Handy–Bessis bounds for the potential 0.5/r⁴ − 3r + r² (three dimensions, ℓ = 3)

A particle in three dimensions has H = p² + V(r), with V = 0.5/r⁴ − 3r + r² and ħ = 2m = 1. Its angular momentum is ℓ = 3. Bound the lowest level of this sector, E₀.

Bounds, including derived ones, are rounded outwards (lower ones down, upper ones up). Widths and widening factors come from the printed numbers.

The reduced radial function u obeys −u″ + Uu = Eu, with U = 0.5r⁻⁴ + 12r⁻² − 3r + r², and vanishes at the origin faster than any power. The lowest state has no node, so μₜ = ∫rᵗu dr are the moments of a positive measure. For a test function h, (H − E)h = R with
  R = −h″ + (r² − 3r + 12r⁻² + 0.5r⁻⁴ − E)h.
At E = E₀, ∫Ru dr = 0. Taking h = rᵗ for any integer t gives
  μₜ₊₂ − 3μₜ₊₁ − Eμₜ − (t + 3)(t − 4)μₜ₋₂ + 0.5μₜ₋₄ = 0
With μ₀ = 1, in terms of E, μ₁, μ₋₁, μ₂, μ₋₂ and μ₃,
  μ₋₄ = 2E + 6μ₁ − 2μ₂ − 24μ₋₂
  μ₋₅ = 6 − 2μ₁ − 40Eμ₁ + 480μ₋₁ + 2Eμ₋₁ − 120μ₂ + 40μ₃
  μ₋₃ = 2Eμ₁ − 24μ₋₁ + 6μ₂ − 2μ₃
  μ₋₆ = −2 − 24E − 72μ₁ + 6μ₋₁ + 24μ₂ + 288μ₋₂ + 2Eμ₋₂

Their Hankel matrix must be positive, also when weighted by r. Where that fails, some h has R > 0, which the integral above forbids at E₀. At E = 1.4,
  h = r³ − 12r² + 48r − 74.2 + 56r⁻¹ − 20r⁻² + 4r⁻³
  h″ = 6r − 24 + 112r⁻³ − 120r⁻⁴ + 48r⁻⁵
  R = r⁵ − 15r⁴ + 82.6r³ − 201.4r² + 217.4r − 204.12 + 562.1r⁻¹ − 880.4r⁻² + 578.4r⁻³ − 157.1r⁻⁴ + 28r⁻⁵ − 10r⁻⁶ + 2r⁻⁷
R is positive for r > 0, with minimum 0.16 at r ≈ 2.44. As h > 0 too, the local energy E + R/h exceeds E, and E₀ > 1.4 (Barta).
At E = 5,
  h = r⁴ − 20r³ + 150r² − 519r + 849.6 − 704r⁻¹ + 306r⁻² − 60r⁻³ + 5r⁻⁴
  h″ = 12r² − 120r + 300 − 1408r⁻³ + 1836r⁻⁴ − 720r⁻⁵ + 100r⁻⁶
  R = r⁶ − 23r⁵ + 205r⁴ − 869r³ + 1656.6r² − 777.8r − 329.5 − 3696r⁻¹ + 8925.2r⁻² − 7014.5r⁻³ + 2235.8r⁻⁴ − 352r⁻⁵ + 113r⁻⁶ − 30r⁻⁷ + 2.5r⁻⁸
R is positive for r > 0, with minimum 0.56 at r ≈ 1.47. Here h changes sign at r ≈ 1.35 and 4.89. Kept only where h < 0, so that hR < 0, the test function is a trial state of energy below E, so E₀ < 5.
The table has the best bounds found as more moments are used, each with an exactly checked h. Diagonalization guides the search for E. The interval's width is relative to the first excitation energy in this sector, E₁ − E₀ ≈ 3.05.

moments | matrix size | E₀ | width | seconds
r⁻⁴ to r² | 4 | ≥ 0.6 | — | 0.02
r⁻⁵ to r³ | 5 | ≥ 0.6 | — | 0.03
r⁻⁶ to r⁴ | 6 | ≥ 0.9 | — | 0.04
r⁻⁷ to r⁵ | 7 | [1.6, 82.9] | 27 | 0.09
r⁻⁸ to r⁶ | 8 | [1.6, 4.2] | 0.85 | 0.04
r⁻⁹ to r⁷ | 9 | [1.70, 2.48] | 0.26 | 0.07
r⁻¹¹ to r⁹ | 11 | [2.09, 2.38] | 0.095 | 0.1
r⁻¹³ to r¹¹ | 13 | [2.148, 2.209] | 0.020 | 0.2
r⁻¹⁵ to r¹³ | 15 | [2.169, 2.1818] | 0.0042 | 0.3
r⁻¹⁷ to r¹⁵ | 17 | [2.1771, 2.1806] | 0.0011 | 0.4
r⁻²¹ to r¹⁹ | 21 | [2.17774, 2.17787] | 4.3×10⁻⁵ | 0.7

With moments from r⁻¹¹ to r⁹: leaving out the matrix weighted by r widens the interval to [2.02, 2.63], by a factor of 2.1.

E₀ is concave in the coefficient of r in V, with slope ⟨r⟩. The same method gives E₀ ≥ 1.92126 at −3.1 and E₀ ≥ 2.43212 at −2.9. The chords to E₀ ≤ 2.17787 at −3 put ⟨r⟩ in [2.542, 2.567], and diagonalization gives 2.554.

Let E* be the lowest level for ℓ = 4. With test functions h,
  R = −h″ + (r² − 3r + 20r⁻² + 0.5r⁻⁴ − E)h
  μₜ₊₂ − 3μₜ₊₁ − Eμₜ − (t + 4)(t − 5)μₜ₋₂ + 0.5μₜ₋₄ = 0
  μ₋₄ = 2E + 6μ₁ − 2μ₂ − 40μ₋₂
  μ₋₅ = 6 − 2μ₁ − 72Eμ₁ + 1440μ₋₁ + 2Eμ₋₁ − 216μ₂ + 72μ₃
  μ₋₃ = 2Eμ₁ − 40μ₋₁ + 6μ₂ − 2μ₃
At E = 2.7,
  h = r³ − 13r² + 60r − 122 + 128r⁻¹ − 70r⁻² + 20r⁻³
  h″ = 6r − 26 + 256r⁻³ − 420r⁻⁴ + 240r⁻⁵
  R = r⁵ − 16r⁴ + 96.3r³ − 266.9r² + 346r − 358.6 + 1084.9r⁻¹ − 2317.5r⁻² + 2280r⁻³ − 1041r⁻⁴ + 224r⁻⁵ − 35r⁻⁶ + 10r⁻⁷
R is positive for r > 0, with minimum 0.15 at r ≈ 2.61. Also h > 0, so E* > 2.7.
Moments from r⁻²¹ to r¹⁹ put E* in [3.48970, 3.48989], and E* − E₀ in [1.31183, 1.31215].